Blume–Capel model on the triangles-in-kagome lattice, with J₁, J₁′ and D

The infinite triangles-in-kagome lattice has sites (2,0), (0,2), (2,2) of type A and (−1,−1), (2,−1), (1,1), (2,1), (−1,2), (1,2) of type B, repeated with periods (4,0) and (0,4), with metric R² = x² + xy + y². Each site has a spin S = 0 or ±1, and H = Σ J SᵢSⱼ + Σ D Sᵢ², counting each pair once, with couplings labelled by symmetry class.

class | R² | example | pairs per site
1 | 1 | (2,0) to (1,1), A–B | 4/3
1′ | 1 | (1,1) to (2,1), B–B | 2/3

Bound the ground-state energy per site, E₀, for (J₁, J₁′, D) = (−3, 1, 1), (6, 5, 5) and (−8, 6, 7).

With spatial averages Q = ⟨S²⟩ and C = ⟨SᵢSⱼ⟩, the energy per site is E = (4/3)J₁C₁ + (2/3)J₁′C₁′ + (1/3)DQ_A + (2/3)DQ_B. An inequality that holds in every state of a small cluster can be averaged over all the cluster's symmetry images. That makes it a linear constraint on these moments in any configuration, periodic or not. Below, a, b, c, … are the values on a cluster's sites, in order, and brackets give the classes of their pairs. Each step adds a constraint that the last optimum violates, and minimizes E again. The steps were picked from a wider search, with the final certificate known.

For (−3, 1, 1), E = (1/3)Q_A + (2/3)Q_B − 4C₁ + (2/3)C₁′. Term by term, E ≥ −14/3 at the moments (Q_A, Q_B, C₁, C₁′) = (0, 0, 1, −1).
On the pair a (1,1), b (2,1) [types BB; in class 1′], a² + b² + 2ab ≥ 0 in all 3² states, so L₁ = Q_B + C₁′ ≥ 0. It was −1 at the last optimum; now linear programming gives E ≥ −4 at (0, 0, 1, 0).
On (2,0), (1,1) [types AB; in class 1], a² − ab ≥ 0 in all 3² states, so L₂ = Q_A − C₁ ≥ 0. It was −1; now E ≥ −11/3 at (1, 0, 1, 0).
On the equilateral triangle a (2,0), b (1,1), c (2,1) [types ABB; ab, ac in class 1; bc in 1′], −ab − ac + bc ≥ −1 in all 3³ states, so L₃ = 1 − 2C₁ + C₁′ ≥ 0. It was −1; now E ≥ −3 at (1, 0, 1, 1).
On the sites of L₁, the integer N = a−b has ⟨N⟩ = 0 and ⟨N²⟩ = 2Q_B − 2C₁′, so N(N−1) ≥ 0 gives L₄ = Q_B − C₁′ ≥ 0. It was −1; now E ≥ −7/3 at (1, 1, 1, 1).
The certificate is E + 7/3 = (1/3)L₂ + (4/3)L₃ + (2/3)L₄ + (1 − C₁), in which no term is negative. From above, a search of periodic cells suggests S = +1 everywhere. Per cell SᵢSⱼ sums to 12 over 12 and 6 over 6 pairs, which matches the optimum, so E₀ = −7/3.
Relative to the ordering energy (a uniformly random configuration’s energy minus this one’s), 2/3 + 7/3 = 3, the gap went 78%, 56%, 44%, 22%, 0, and dropping one constraint reopens it to 11% (L₂), 44% (L₃) or 22% (L₄). For general couplings the multipliers are D/3 on L₂, (2J₁′ + 2D)/3 on L₃, 2D/3 on L₄ and (−4J₁ − 4J₁′ − 5D)/3 on (1 − C₁). Varying D alone, the proof holds for 0 ≤ D ≤ 8/5.

For (6, 5, 5), E = (5/3)Q_A + (10/3)Q_B + 8C₁ + (10/3)C₁′. With L₁ to L₄, E ≥ −8 at (0, 0, −1, 0).
On the sites of L₂, b² + ab ≥ 0 in all 3² states, so L₅ = Q_B + C₁ ≥ 0. It was −1, but (0, 1, −1, −1) still reaches −8.
On the sites of L₂, a² + ab ≥ 0 in all 3² states, so L₆ = Q_A + C₁ ≥ 0. It was −1; now E ≥ −19/3 at (1, 1, −1, −1).
On the sites of L₃, 2a² + b² + c² + 3ab + 3ac + 2bc ≥ 0 in all 3³ states, so L₇ = Q_A + Q_B + 3C₁ + C₁′ ≥ 0. It was −2; now E ≥ −1 at (1, 1/3, −1/3, −1/3).
On the sites of L₃, b² + c² + ab + ac + 2bc ≥ 0 in all 3³ states, so L₈ = Q_B + C₁ + C₁′ ≥ 0. It was −1/3; now E ≥ −2/3 at (1, 1/2, −1/2, 0).
On a (2,0), b (1,1), c (2,1), d (0,2), e (1,2), f (2,2) [types ABBABA], add these lines, whose means follow the arrows:
  b² + c² + e² → 3Q_B
  ab + ac + bd + cf + de + ef → 6C₁
  bc + be + ce → 3C₁′
Over 3⁶ states the least sum is −1, so L₉ = 1 + 3Q_B + 6C₁ + 3C₁′ ≥ 0. It was −1/2; now E ≥ −4/9 at (2/3, 1/3, −1/3, 0).
The certificate is E + 4/9 = (5/3)L₇ + (1/3)L₈ + (4/9)L₉. Take S = −1 at (2,0), (1,2), (3,2); S = +1 at (1,1), (2,2), (3,3); otherwise S = 0, with periods (4,0), (0,4) (9-site cell). Per cell SᵢSⱼ sums to −4 over 12 and −2 over 6 pairs, and the moments are (2/3, 2/3, −1/3, −1/3), so E₀ = −4/9.
Relative to the ordering energy, 10/3 + 4/9 = 34/9, the gap went 200%, 200%, 156%, 15%, 5.9%, 0, and dropping one constraint reopens it to 15% (L₇), 1.5% (L₈) or 5.9% (L₉).

For (−8, 6, 7), E = (7/3)Q_A + (14/3)Q_B − (32/3)C₁ + 4C₁′. With L₁ to L₉, E ≥ −25/6 at (1/2, 0, 1/2, 0).
On the sites of L₂, b² − ab ≥ 0 in all 3² states, so L₁₀ = Q_B − C₁ ≥ 0. It was −1/2; now E ≥ −23/9 at (1/3, 1/3, 1/3, −1/3).
On the sites of L₃, 2a² + b² + c² − 3ab − 3ac + 2bc ≥ 0 in all 3³ states, so L₁₁ = Q_A + Q_B − 3C₁ + C₁′ ≥ 0. It was −2/3; now E ≥ −1 at (1, 1/3, 1/3, −1/3).
On the sites of L₃, b² + c² − ab − ac + 2bc ≥ 0 in all 3³ states, so L₁₂ = Q_B − C₁ + C₁′ ≥ 0. It was −1/3; now E ≥ −2/3 at (1, 1/2, 1/2, 0).
On the sites of L₉, add:
  b² + c² + e² → 3Q_B
  −(ab + ac + bd + cf + de + ef) → −6C₁
  bc + be + ce → 3C₁′
Over 3⁶ states the least sum is −1, so L₁₃ = 1 + 3Q_B − 6C₁ + 3C₁′ ≥ 0. It was −1/2; now E ≥ −4/9 at (2/3, 1/3, 1/3, 0).
The certificate is E + 4/9 = (2/3)L₁₀ + (7/3)L₁₁ + (1/3)L₁₂ + (4/9)L₁₃. Take S = +1 where x + y ≡ 2 mod 4; otherwise S = 0 (9-site cell). Per cell SᵢSⱼ sums to 4 over 12 and 0 over 6 pairs, which matches the optimum, so E₀ = −4/9.
Relative to the ordering energy, 14/3 + 4/9 = 46/9, the gap went 73%, 41%, 11%, 4.3%, 0, and dropping one constraint reopens it to 2.2% (L₁₀), 15% (L₁₁), 1.1% (L₁₂) or 4.3% (L₁₃). As C₁′ = −L₁₀ + L₁₂, any configuration within ε of E₀ has −(3/2)ε ≤ C₁′ ≤ 3ε.

The searches whose results were kept took 0.3 s.